Local-energy lower bounds in the S sector of charges −1, −1, +3 with masses 2, 1, 1

Particles 1, 2 and 3 have charges −1, −1, +3 and masses 2, 1, 1, and move in continuous space. With ħ = 1,
H = p₁²/4 + p₂²/2 + p₃²/2 − 3/r₁ − 3/r₂ + 1/r₁₂,
where r₁ and r₂ are measured from particle 3 and p₃ = −p₁ − p₂.
The S sector has L = 0 and even parity. Its continuum starts at E∞ = −3, the 1s energy of the pair (1, 3), whose reduced mass is 2/3. Bound the bottom E₁ of its spectrum from below without knowing any higher level, with gaps relative to the binding energy B = E∞ − E₁.

Bounds and the final range are rounded outwards (lower ends down, upper ends up). Gaps come from the printed numbers.

Barta's inequality. Take φ = exp(−S), which needn't be normalizable. Writing ψ = φf gives ⟨H⟩ = ∫ |φ|² Σᵢ|∇ᵢf|²/(2mᵢ) + ⟨Hφ/φ⟩, so E₁ is at least the infimum of the local energy Hφ/φ = V + Σᵢ(ΔᵢS − |∇ᵢS|²)/(2mᵢ). The poles of the potential V cancel if S's slope in each distance is exactly that pair's reduced mass times its attraction, here (2/3) × 3, 0.5 × 3 and −(2/3) × 1. That gives S₀ = 2r₁ + 1.5r₂ − (2/3)r₁₂ and, with θᵢ the angle at particle i,
Hφ/φ = −67/12 + (2/3) cos θ₁ + cos θ₂ − 3 cos θ₃.
This is least on a straight line, since a stationary triangle would need all three cosines' coefficients to share a strict sign. With particle 1, 2 or 3 in the middle it is −8.25, −107/12 or −11/12, so E₁ ≥ −107/12. Dropping the repulsion and p₃² gives −13.5, which is worse. From above, 140 Hylleraas terms give E₁ ≤ −4.4480, which sets the scale B ≈ 1.448.

Cubic corrections. Take S = S₀ + P/(ℓ² + r₁² + r₂²) with ℓ = 2, where the cubic P leaves those slopes unchanged wherever two particles meet. Hφ/φ is concave in P, so the best P solves a convex problem. Its terms were dropped one at a time, always the one least missed on a sample of triangles. The table admits them in the reverse order, and gives the best bound so far:
term added | E₁ ≥ | gap/B
r₁₂² | −107/12 | 3.1
r₁(r₂² − r₁₂²) | −8.26 | 2.6
r₂³ | −6.79 | 1.6
r₁³ | −6.53 | 1.4
r₂(r₁² − r₁₂²) | −6.5 | 1.4
r₁₂³ | −6.45 | 1.4
[r₁r₂(r₁ + r₂ − r₁₂) + r₁₂(r₁² + r₂²)/2] | −5.95 | 1.0
r₂² | −5.87 | 0.98
r₁₂(r₁² − r₂²) | −5.8 | 0.93
r₁² | −5.75 | 0.90
With all the terms, ℓ = 0.4 gives −6.34, ℓ = 0.9 gives −5.86 and ℓ = 5 gives −6.64.

Certificates. Clearing denominators turns Hφ/φ − E into a polynomial of degree 11, and its Bernstein coefficients are checked to be nonnegative on boxes of size and shape that cover all triangles, however large. With P's coefficients rounded, which can cost a little,
P = 2.2r₁₂² − 0.57r₂³ − 0.37r₁(r₂² − r₁₂²) proves E₁ ≥ −6.83;
P = 2.5r₁₂² − 0.29r₁³ − 0.45r₂³ − 0.22r₁(r₂² − r₁₂²) proves E₁ ≥ −6.57;
P = 0.45r₂² + 2.6r₁₂² − 1.5r₁³ − 1.1r₂³ − 0.77r₁₂³ − 0.76r₁(r₂² − r₁₂²) − 1.2r₂(r₁² − r₁₂²) + 0.45r₁₂(r₁² − r₂²) + 1.4[r₁r₂(r₁ + r₂ − r₁₂) + r₁₂(r₁² + r₂²)/2] proves E₁ ≥ −5.83. On a few triangles, the local energy of S₀ compares as follows with that for the last P, whose three parts use the unrounded slopes:
r₁, r₂, r₁₂ | Hφ/φ for S₀ | S's three slopes | V | terms linear in S | quadratic term | Hφ/φ
0.7, 3.5, 4.2 | −0.9 | 2.19, 0.00548, 0.590 | −4.9 | 4.7 | −4.5 | −4.7
1.4, 0.7, 0.7 | −8.9 | 1.10, 1.55, 0.291 | −5.0 | 6.5 | −4.8 | −3.3
1.4, 2.1, 2.8 | −3.5 | 1.61, 0.485, 0.853 | −3.2 | 1.4 | −3.4 | −5.2
1.4, 7, 7 | −4.8 | 2.30, 0.0821, 0.361 | −2.4 | 2.6 | −4.2 | −4.0
2.1, 2.8, 3.5 | −4.4 | 1.46, 0.436, 0.773 | −2.214 | 0.818 | −2.852 | −4.248
2.8, 3.5, 0.7 | −8.3 | 1.51, 1.03, −0.263 | −0.5 | 0.8 | −4.3 | −4.0
3.5, 1.4, 2.8 | −7.2 | 0.403, 1.56, 0.897 | −2.6 | 2.8 | −3.3 | −3.1
4.2, 5.6, 7 | −4.4 | 1.62, 0.465, 0.412 | −1.1 | 0.4 | −2.7 | −3.4

What holds the cubic bound down at ℓ = 2. The dual optimum (uncertified) is a distribution over the triangles where Hφ/φ is least. Each row merges nearby triangles and shows the heaviest:
weight | r₁, r₂, r₁₂
42% | 1.06, 1.24, 1.87
30% | 0.428, 0.428, ≈ 0 (flat)
7% | 0.254, 0.839, 0.585 (flat)
6% | infinitely large, as 0.09 : 1.00 : 0.91 (flat)
4% | infinitely large, as 1.00 : ≈ 0 : 1.00 (flat)
4% | 0.300, 0.776, 0.476 (flat)
7% | all others

Higher degrees. Take S = S₀ + P/(ℓ² + r₁² + r₂²)ⁿ, with P of degree 2n + 1 and ℓ from a coarse scan:
n | coefficients | ℓ | E₁ ≥ | gap/B | seconds
1 | 10 | 2 | −5.75 | 0.90 | 0.9
2 | 40 | 1 | −4.625 | 0.12 | 8
3 | 98 | 0.9 | −4.4798 | 0.022 | 60
So −4.4798 ≤ E₁ ≤ −4.4480. The binding energy lies between 1.4480 and 1.4798.